Effective mass along ∇z from the ground state's density, in an orthorhombic lattice with space group Pca2₁

In the infinite continuum, H = −∇² + (∇²√ρ)/√ρ has ground state √ρ, where

ρ = 1 − 0.1 C₁ − 0.4 C₂ + 0.6 C₃ − 0.3 C₄
C₁ = cos y
C₂ = sin x sin y
C₃ = cos x sin y cos z
C₄ = sin 2x sin z

The coordinates are the phases of the reciprocal basis vectors, in which ∇² = ∂x² + 1.5∂y² + 2∂z². For small k along ∇z the lowest band is φ|k|². Bound φ = m/m*, which is also a mean-field condensate's superfluid fraction at this density.

Bounds are rounded outwards (lower ones down, upper ones up). Percentages come from the printed numbers.

For periodic u, the state √ρ exp(iκ(z + u)) has energy κ²J, where J = ⟨ρ|∇(z + u)|²⟩ is a mean over the cell. The best u is exact to order κ², so φ = min J/2. Subdividing the cell proves 0.18 ≤ ρ ≤ 1.82, so φ ≥ 0.18. By Cauchy–Schwarz, any conserved current also gives a lower bound. A uniform one gives φ ≥ 1/⟨1/ρ⟩ ≥ 0.85, and straight streamlines (Leggett) the mean of each line's harmonic mean, φ ≥ 0.92. At fixed z, ρ averages to 1, so no u(z) improves on φ ≤ 1.

Any u has a residual r = ∇·ρ∇(z + u), and correcting it would lower J by exactly ⟨r (−∇·ρ∇)⁻¹ r⟩. Replacing ρ there by its extremes puts the minimum between J − R/0.18 and J − R/1.82, where R = ⟨r (−∇²)⁻¹ r⟩. These 17 waves are needed, with −∇²f = tf:

wave | t | mean square
f₁ = cos x sin y sin z | 4.5 | 1/8
f₂ = sin 2x cos z | 6 | 1/4
f₃ = sin x sin y | 2.5 | 1/4
f₄ = cos x sin y cos z | 4.5 | 1/8
f₅ = sin 2x sin z | 6 | 1/4
f₆ = sin 2x cos y cos z | 7.5 | 1/8
f₇ = sin 2z | 8 | 1/2
f₈ = cos x sin 2y sin z | 9 | 1/8
f₉ = sin 3x sin y | 10.5 | 1/4
f₁₀ = sin x sin y cos 2z | 10.5 | 1/8
f₁₁ = sin 2x cos 2y sin z | 12 | 1/8
f₁₂ = cos 2x sin 2z | 12 | 1/4
f₁₃ = cos 3x sin y cos z | 12.5 | 1/8
f₁₄ = cos 2y sin 2z | 14 | 1/4
f₁₅ = cos 2x cos 2y sin 2z | 18 | 1/8
f₁₆ = sin 3x sin y cos 2z | 18.5 | 1/8
f₁₇ = cos 4x sin 2z | 24 | 1/4

∇z·∇C₁ = 0, ∇z·∇C₂ = 0, ∇z·∇C₃ = −2 f₁ and ∇z·∇C₄ = 2 f₂. So u = 0 has r = −1.2 f₁ − 0.6 f₂ and R = 1.2²×(1/8)/4.5 + 0.6²×(1/4)/6 ≈ 0.05500, giving 0.847 ≤ φ ≤ 0.985, which gains nothing from below. Next vary u in f₁ and f₂.

−∇·(C₁∇f₁) = 3 f₈
−∇·(C₂∇f₁) = f₅ − (7/4) f₁₁
−∇·(C₃∇f₁) = (1/2) f₇ + (3/4) f₁₂ − (7/8) f₁₄ − (9/8) f₁₅
−∇·(C₄∇f₁) = (1/8) f₃ + (9/8) f₉ − (9/8) f₁₀ − (17/8) f₁₆
−∇·(C₁∇f₂) = 6 f₆
−∇·(C₂∇f₂) = 2 f₄ − 4 f₁₃
−∇·(C₃∇f₂) = (1/2) f₃ + (3/2) f₉ + (3/2) f₁₀ + (5/2) f₁₆
−∇·(C₄∇f₂) = f₇ − 3 f₁₇

With coefficients c₁ and c₂, J = 2 + 0.3 c₁ + 0.3 c₂ + 0.5625 c₁² + 1.5 c₂². Near its minimum, u = −0.27 f₁ − 0.1 f₂ has J ≈ 1.94501 and
r = 0.015 f₁ + 0.019875 f₃ − 0.08 f₄ − 0.108 f₅ − 0.06 f₆ + 0.051 f₇ − 0.081 f₈ − 0.001125 f₉ + 0.181125 f₁₀ + 0.189 f₁₁ + 0.1215 f₁₂ + 0.16 f₁₃ − 0.14175 f₁₄ − 0.18225 f₁₅ + 0.322125 f₁₆ + 0.09 f₁₇.
Then R ≈ 0.00372 (its largest parts being 19% from f₁₆, 13% from f₅ and 10% from f₁₀), so 0.9621 ≤ φ ≤ 0.9715. The best u has the symmetry of ∇z·∇ρ, and all such waves up to a cutoff give:

symmetrized waves in u | J/2 ≤ | φ ≥ | φ ≤ | width/(1 − φ) | time
9 with t ≤ 6 | 0.9722 | 0.9636 | 0.9714 | 26% | 0.9 ms
22 with t ≤ 10.5 | 0.9718 | 0.9649 | 0.9711 | 21% | 0.8 ms
50 with t ≤ 18.5 | 0.97049 | 0.96945 | 0.97039 | 3.2% | 1 ms
115 with t ≤ 33 | 0.97030 | 0.97005 | 0.97027 | 0.74% | 2 ms
255 with t ≤ 56.5 | 0.970241 | 0.970212 | 0.970238 | 0.087% | 4 ms
435 with t ≤ 80.5 | 0.9702343 | 0.9702289 | 0.9702338 | 0.016% | 11 ms

So 1.0306794 ≤ m*/m ≤ 1.0306847. Second order in ρ − 1 gives 1 − 0.05500/2, which is provably too high, by about 7.6% of 1 − φ. Along ∇x, φ lies in [0.9555, 0.9556], so that direction is heavier. Along ∇y, φ lies in [0.9530, 0.9531], so that direction is heavier.

Changing the modulation gives:

ρ | second order | certified φ
1 − 0.05 C₁ − 0.2 C₂ + 0.3 C₃ − 0.15 C₄ | 0.9931 | [0.9930, 0.9931]
1 − 0.4 C₂ + 0.6 C₃ − 0.3 C₄ | 0.9725 | [0.9703, 0.9704]
1 − 0.1 C₁ + 0.6 C₃ − 0.3 C₄ | 0.9725 | [0.9711, 0.9712]
1 − 0.1 C₁ − 0.4 C₂ − 0.3 C₄ | 0.9925 | [0.9921, 0.9922]
1 − 0.1 C₁ − 0.4 C₂ + 0.6 C₃ | 0.9800 | [0.9786, 0.9787]